Two-sided bounds on the π ionization energies of trans-crotonaldehyde

trans-Crotonaldehyde, C₄H₆O, has the SMILES C/C=C/C=O, whose order numbers its heavy atoms. Its heavy atoms are held planar, with these (x, y, z) in Å and their images under x → −x: C1 (0, −0.27, 1.75), C2 (0, 0.33, 0.38), C3 (0, −0.36, −0.78), C4 (0, 0.34, −2.07), O5 (0, −0.22, −3.16), H on C1 (−0.88, 0.06, 2.32), H on C1 (0, −1.36, 1.72). The other hydrogens lie on the outer bisectors, with C–H = 1.09 Å. π means odd in x. Ĥ is the Coulomb Hamiltonian of 6 π electrons (32 more are frozen) in 6 orbitals: π₁² π₂² π₃² of Hartree–Fock (RHF) in cc-pVDZ, and the 3 virtual π combinations closest to the STO-3G space. Its rounded integrals define a finite-basis problem, not the continuum one. Energies are in eV, with totals counted from E(RHF) = −229.820 Eh. The Fock levels are π₁ −16.00 (48% on C1), π₂ −14.23 (51% on O5), π₃ −10.22 (43% on C3), π₄ 4.72 (36% on C2), π₅ 9.62 (34% each on C3 and C4) and π₆ 17.07 (48% each on C1 and H). Percentages are uncertified weights of orbitals on atoms (all H together) and, below, of vectors in excitations i → a of the RHF determinant (only the largest are listed).

ψ is the lowest of 175 ¹A′ states (in Cs). Bound the vertical ionization energies I₁ ≤ I₂ ≤ …, counted within each symmetry, to ²A″ states of C₄H₆O⁺ in the same orbitals, with trial spaces of up to n + 1 holes and n particles (1h, 2h1p, …) and sharp floors under higher levels. Bounds are rounded outwards. Widths are taken from the printed bounds; other table entries, intermediate steps and diagnostics use unrounded values.

As exceptions, the intervals for I + ε and comparisons between bounds come from the printed numbers. In the tables, the Ritz value θ₁ is an upper bound, and so is rounded up.

A converged Temple bound fixes ψ's energy at −1.6772. Counted from there, Ritz values θ_j are upper bounds on I_j. Let W be the Gram matrix of their residuals, with W₁₁ = σ₁². Let β_m be level m + 1, rounded down after an untimed diagonalization and proved by a Cholesky factorization, so that I_(m+1) ≥ β_m. If θ_m < β_m, the eigenvalues of the m×m matrix θ_j δ_jk − W_jk/√((β_m − θ_j)(β_m − θ_k)) are lower bounds on I₁ to I_m (Lehmann; Temple for m = 1).

²A″ has 210 states, beginning with 92% π₃ hole, 73% π₂ hole, 86% π₁ hole and 59% π₃² → π₄, and β₁ = 13.40, β₂ = 15.61 and β₃ = 17.22. The bare π₃ hole has θ = 10.223 + 1.677, and 24% of its variance is from 2h1p terms; its largest part is 20% π₁² π₃ → π₆². At 3h2p, θ₁ = 10.334, θ₂ = 13.490, W₁₁ = 1.741, W₂₂ = 3.852 and |W₁₂| = 0.4038. Temple gives I₁ ≥ 10.334 − 1.741/(13.40 − 10.334) ≈ 9.76. For m = 2 the diagonal is 10.334 − 1.741/5.276 = 10.00 and 13.490 − 3.852/2.120 = 11.67, and the coupling 0.4038/√(5.276×2.120) = 0.121, so I₁ ≥ 9.99 and I₂ ≥ 11.68.
space | size | ms | θ₁ | σ₁ | I₁ ≥ (m = 1) | I₁ ≥ (m = 2) | I₁ ≥ (m = 3) | I₂ without β₁ | I₃ without β₂
1h | 3 | 0.5 | 11.91 | 5.95 | −11.67 | – | – | ≤ 15.91 | ≤ 17.69
2h1p | 30 | 0.5 | 11.31 | 5.26 | −1.93 | −0.64 | −288 | [5.92, 14.15] | [8.05, 17.12]
3h2p | 105 | 1 | 10.34 | 1.32 | 9.76 | 9.99 | 10.07 | [12.45, 13.50] | [13.47, 15.70]
4h3p | 180 | 2 | 10.32 | 0.870 | 10.06 | 10.16 | 10.20 | [13.28, 13.42] | [14.52, 15.66]
5h4p | 207 | 2 | 10.3001 | 0.0505 | 10.2992 | 10.2995 | 10.2996 | [13.4008, 13.4052] | [15.6095, 15.6147]
At 4h3p, m = 3 is 2.2 times as tight as Temple.

The best bounds, including those from β, compare with Koopmans' theorem (ε is the Fock level, as rounded) as follows, for the distinct tabulated levels enclosed to within 2 eV:
state | largest part | I | width/I | Koopmans' −ε | I + ε
1 ²A″ | 92% π₃ hole | [10.2996, 10.3001] | 0.0049% | 10.22 | [0.0796, 0.0801]
2 ²A″ | 73% π₂ hole | [13.4008, 13.4052] | 0.033% | 14.23 | [−0.8292, −0.8248]
3 ²A″ | 86% π₁ hole | [15.61, 15.6147] | 0.030% | 16.00 | [−0.3900, −0.3853]